Second-order bounds on the valence s population of As in AsH₂

AsH₂ lies in the yz plane, with z pointing from As along the bisector of its two equal bonds. It has As–H = 1.54 Å and ∠HAsH = 91°. Ĥ is the Coulomb Hamiltonian of 7 electrons (28 more are frozen) in 6 orbitals: 8a₁² 4b₂² 9a₁² 4b₁¹ of Hartree–Fock (ROHF) in cc-pVDZ, and the 2 virtual combinations closest to the STO-3G space. Its rounded integrals define a finite-basis problem, not the continuum one. Energies are in Eh, with totals counted from E(ROHF) = −2235.306 Eh. The spin-averaged Fock levels are 8a₁ −0.793 (73% on As), 4b₂ −0.489 (57% on H), 9a₁ −0.405 (76% on As), 4b₁ −0.153 (100% on As), 5b₂ 0.318 (58% on As) and 10a₁ 0.410 (51% on As). Percentages are uncertified weights of orbitals on sets of like atoms and, below, of vectors in excitations i → a of the ROHF determinant (only the largest are listed).

ψ is the lowest of 49 ²B₁ states (in C₂v), and A is the valence s population of As, the number of electrons in that atomic orbital. Operators are projected on these states. Atomic orbitals are the valence STO-3G functions, projected on the active orbitals and Löwdin-orthogonalized. Enclose ⟨A⟩ in ψ with a width quadratic in the error of the trial states φ: Ritz vectors in the Hartree–Fock determinant's Krylov spaces. A sharp floor under the second level may be used. Bounds are rounded outwards. Widths are taken from the printed bounds; other table entries, intermediate steps and diagnostics use unrounded values.

As exceptions, shares of the width and ratios quoted in the text come from the printed numbers. The bound s on the sine of φ's angle to ψ is rounded up.

The one-electron matrix of A has the rounded eigenvalues 0 (×5), 1. Filling the unrounded ones from either end with 4 up spins and 3 down spins gives A₋ = 0 ≤ A ≤ A₊ = 2. The second ²B₁ level (70% 4b₂ → 5b₂), rounded down, is β = 0.370. A verified Cholesky factorization of Ĥ − β plus a rank-one term proves that only ψ lies below it (this step needs the whole matrix, and is not timed below). Let E and a be the means in φ, r = (Ĥ − E)φ, σ = ‖r‖ and f = (A − a)φ. By Temple and Eckart, the sine of φ's angle to ψ is at most s = σ/√(σ² + (β − E)²).

For x ⊥ φ, subtracting [Ĥ, |x⟩⟨φ| − |φ⟩⟨x|] from A leaves ⟨A⟩ unchanged since ψ is an eigenstate (the hypervirial theorem). In φ, the mean becomes a′ = a − 2⟨r, x⟩ and the spread ρ = ‖f − Kx‖, where K is Ĥ − E projected off φ. Splitting ψ along and across φ then puts ⟨A⟩ between a′ ∓ 2sρ + s²(A∓ − a′ ∓ 2σ‖x‖), and solving Kx ≈ f removes the term linear in s.

Krylov 6 has E = −0.0350 and σ = 0.002693, so s = 0.002693/√(0.002693² + 0.4050²) ≈ 0.00665. It has a = 1.7979973, ‖f‖ = 0.4217 and ⟨r, f⟩ = 0.000292. On f, K has mean 0.86377 and root mean square 0.91069, so the best multiple is x = (0.86377/0.91069²) f = 1.04 f, with ρ = 0.4217×√(1 − (0.86377/0.91069)²) ≈ 0.134. With x minimizing ρ among m vectors f, Kf, …:
m | ms | ρ | ‖x‖ | a′ | 2sρ | lower | upper
0 | – | 0.422 | 0 | 1.7979973 | 0.00561 | 1.792 | 1.804
1 | 0.6 | 0.134 | 0.439 | 1.7973882 | 0.00178 | 1.7955 | 1.7992
2 | 2 | 0.0522 | 0.528 | 1.7972275 | 0.000694 | 1.7964 | 1.7980
4 | 3 | 0.00921 | 0.563 | 1.7972627 | 0.000122 | 1.79706 | 1.79740
8 | 4 | 0.000259 | 0.565 | 1.7972592 | 3.44×10⁻⁶ | 1.797176 | 1.797272
16 | 6 | 1.37×10⁻⁷ | 0.565 | 1.7972595 | 1.82×10⁻⁹ | 1.797179 | 1.797269

At m = 8 the bounds are 1.7972592 − 3.44×10⁻⁶ − 4.42×10⁻⁵×(1.797 + 0.0030) and 1.7972592 + 3.44×10⁻⁶ + 4.42×10⁻⁵×(0.203 + 0.0030). The two terms in ρ are then 7.2% of the width, against 94% at m = 0. The last x is 54% 8a₁ → 10a₁ and 39% 9a₁ → 10a₁, and its largest contribution to a′ − a is −0.00078 (8a₁ → 10a₁).

Diagonalization gives 1.7972569, from which these errors are counted. Each row uses the first m within 15% of its best width, and the last column divides its width by 0.00698, the distance from ROHF's 1.79028 to the uncertified true 1.79726 (A₋ or A₊ marks a bound no better than that):
φ | dimension | σ | s | error of a | of the last a′ | width at m = 0 | m used | lower | upper | relative width
ROHF | 1 | 0.197 | 0.470 | −0.0070 | 0.0026 | 1.1 | 4 | 1.34 | 1.91 | 82
Krylov 2 | 2 | 0.0596 | 0.147 | −0.011 | 0.00099 | 0.30 | 8 | 1.758 | 1.805 | 6.7
Krylov 4 | 4 | 0.0113 | 0.0280 | −0.0030 | 2.3×10⁻⁵ | 0.051 | 8 | 1.7958 | 1.7975 | 0.24
Krylov 6 | 6 | 0.00269 | 0.00665 | 0.00074 | 2.6×10⁻⁶ | 0.012 | 8 | 1.797176 | 1.797272 | 0.014
Krylov 8 | 8 | 0.000385 | 0.000951 | 0.00017 | 3.7×10⁻⁸ | 0.0017 | 16 | 1.7972552 | 1.7972571 | 0.00027

From Krylov 2 to Krylov 8, s falls 150-fold, the plain width 180-fold and the corrected one 25000-fold. The ROHF value, 1.79027941, is first excluded by Krylov 4, and Krylov 8 proves that correlation in this space raises ⟨A⟩ by 0.0069757 to 0.0069777. Of the uncertified shift, 0.00698, changes of occupation (chiefly 8a₁ −0.009, 4b₂ −0.032, 9a₁ −0.022, 5b₂ +0.035 and 10a₁ +0.029) supply −0.00785. The other 0.01483 is off-diagonal, A_pq times the density matrix, with its largest terms from 8a₁–9a₁ (2×0.365×0.00871 ≈ 0.0064), 8a₁–10a₁ (2×0.272×0.00882 ≈ 0.0048) and 9a₁–10a₁ (2×0.140×0.0131 ≈ 0.0037).

Changing As–H from 1.54 Å, with new orbitals, Krylov 8 gives:
As–H | ROHF | range | s | m | ρ | a′ | lower | upper
1.30 Å | 1.6761 | [0, 2] | 0.00049 | 16 | 1.0×10⁻⁷ | 1.6814330 | 1.6814325 | 1.6814331
1.80 Å | 1.8709 | [0, 2] | 0.0026 | 16 | 2.7×10⁻⁷ | 1.879740 | 1.879728 | 1.879742
2.10 Å | 1.9265 | [0, 2] | 0.0087 | 8 | 0.00061 | 1.93624 | 1.93607 | 1.93626
2.50 Å | 1.9643 | [0, 2] | 0.042 | 8 | 0.00079 | 1.9730 | 1.9694 | 1.9731

So ⟨A⟩ rises at each step from 1.30 Å to 2.50 Å.